Weighted Anderson clusters for the spin-(½, 1) Heisenberg chain with three-site exchange

Each cell n ∈ ℤ has spins aₙ and bₙ of lengths ½ and 1 (ħ = 1), and

H = Σₙ [aₙ·bₙ + bₙ·aₙ₊₁ + 0.25 {aₙ·bₙ, bₙ·aₙ₊₁}],

where braces are an anticommutator. Bound the ground-state energy per cell, e, by sharing each coupling among its copies in a finite cluster, equally and then optimally.

Gaps come from the printed, rounded bounds.

If the translates of K add up to H, then e is at least K's lowest level. All bounds are verified and rounded outwards. On the consecutive sites a₁, b₁, a₂, equal shares give

K = a₁·b₁ + b₁·a₂ + (1/4) {a₁·b₁, b₁·a₂}.

The sectors of K begin at −1.5 for total spin 0 (1 multiplet), −1.125 for 1 (2) and 1.125 for 2 (1). So e ≥ −1.5.

On the consecutive sites b₁, a₂, b₂, a₃, b₃ (written b₁…b₃), equal shares give

K = (1/2) (a₂·b₂ + a₃·b₃ + b₁·a₂ + b₂·a₃) + (1/4) {a₂·b₂, b₂·a₃}.

The sectors of K begin at −0.915 for total spin 0 (4 multiplets), −1.274 for 1 (9), −1.358 for 2 (8), −0.487 for 3 (4) and 1.125 for 4 (1). So e ≥ −1.358.

The lowest multiplet has ⟨a₂·b₂⟩ = −0.51 and ⟨a₃·b₃⟩ = −0.89; ⟨b₁·a₂⟩ = −0.89 and ⟨b₂·a₃⟩ = −0.51. To first order, moving part of a positive coupling to a copy with a higher mean raises the level. Optimizing and rounding gives

K = 0.75 a₂·b₂ + 0.25 a₃·b₃ + 0.25 b₁·a₂ + 0.75 b₂·a₃ + 0.25 {a₂·b₂, b₂·a₃}.

The sectors of K begin at −1.054 for total spin 0, −1.178 for 1, −1.2624 for 2, −0.769 for 3 and 1.125 for 4. So e ≥ −1.263.

Matrix-product states of bond dimension χ give e ≤ −1.222 (χ = 2), −1.2355 (χ = 4) and −1.2365 (χ = 8 to 48). For 10 of the 16 clusters tried, picked by their results, the table has the lower bound with equal shares, that level's total spin, and the bound with optimized shares. A gap is the distance to −1.2365 as a fraction of |e| ≈ 1.2365.

cluster | spins | states | equal shares | total spin | gap | optimized | gap | time
a₁b₁a₂ | 3 | 12 | −1.5 | 0 | 21% | −1.5 | 21% | 0.01 s
a₁…b₂ | 4 | 36 | −1.297 | 1 | 4.9% | −1.297 | 4.9% | 0.01 s
b₁…b₃ | 5 | 108 | −1.358 | 2 | 9.8% | −1.263 | 2.1% | 0.04 s
a₁…b₃ | 6 | 216 | −1.283 | 3/2 | 3.8% | −1.259 | 1.8% | 0.08 s
b₁…b₄ | 7 | 648 | −1.309 | 5/2 | 5.9% | −1.249 | 1.0% | 0.2 s
a₁…b₄ | 8 | 1296 | −1.278 | 2 | 3.4% | −1.248 | 0.93% | 0.4 s
a₁…a₅ | 9 | 2592 | −1.300 | 3/2 | 5.1% | −1.248 | 0.93% | 0.6 s
b₁…b₅ | 9 | 3888 | −1.286 | 3 | 4.0% | −1.2441 | 0.61% | 1 s
a₁…b₅ | 10 | 7776 | −1.273 | 5/2 | 3.0% | −1.2435 | 0.57% | 3 s
a₁…a₆ | 11 | 15552 | −1.287 | 2 | 4.1% | −1.2431 | 0.53% | 5 s

So −1.2431 ≤ e ≤ −1.2365. The lower bound comes from the row a₁…a₆, by a separate certificate that is not printed. Optimized, b₁…b₃ already beats the −1.273 of ten spins with equal shares. The cluster a₁…a₅, which cuts b₀·a₁, {a₀·b₀, b₀·a₁} on the left and a₅·b₅, {a₅·b₅, b₅·a₆} on the right, leaves an optimized gap of 0.0115, which is 1.5 times the 0.0076 of b₁…b₅, which cuts a₁·b₁, {a₁·b₁, b₁·a₂} on the left and b₅·a₆, {a₅·b₅, b₅·a₆} on the right. On a₁…a₅ optimizing gains 0.052. With the rest kept equal, reweighting aₙ·bₙ and bₙ·aₙ₊₁ alone recovers 86% of the unrounded gain; {aₙ·bₙ, bₙ·aₙ₊₁} alone, 3% (separate gains need not add up).

On a₁…a₆, the rounded shares below, listed from left to right, prove e ≥ −1.2445. This cluster's −1.2431 in the table above uses the shares before rounding. At the optimum, some state of the lowest level gives all copies of a term one mean. The means are uncertified.

term | copies' means at equal shares | new shares | common mean at the optimum | trial state
aₙ·bₙ | −0.96, −0.77, −0.72, −0.71, −0.66 | 0.02, 0.2, 0.38, 0.31, 0.09 | −0.721 | −0.718
bₙ·aₙ₊₁ | −0.66, −0.71, −0.72, −0.77, −0.96 | 0.09, 0.32, 0.37, 0.2, 0.02 | −0.721 | −0.718
{aₙ·bₙ, bₙ·aₙ₊₁} | 1.12, 0.87, 0.82, 0.87, 1.12 | 0.01, 0.06, 0.11, 0.06, 0.01 | 0.795 | 0.795

Periodic rings have the uncertified energies per cell −1.2405 for 4 cells (inside [−1.2431, −1.2365]), −1.2379 for 5 (inside) and −1.2370 for 6 (inside).

With coupling J on {aₙ·bₙ, bₙ·aₙ₊₁}, the cluster b₁…b₃ has these rounded best shares. The upper bounds use χ ≤ 16.

J | equal-share bound | shares of aₙ·bₙ | bₙ·aₙ₊₁ | e ≥ | e ≤
0.125 | −1.396 | 0.6, 0.4 | 0.4, 0.6 | −1.364 | −1.341
0.375 | −1.355 | 0.875, 0.125 | 0.125, 0.875 | −1.194 | −1.146
0.5 | −1.376 | 0.75, 0.25 | 0.25, 0.75 | −1.224 | −1.097
0.75 | −1.494 | 0.75, 0.25 | 0.25, 0.75 | −1.356 | −1.150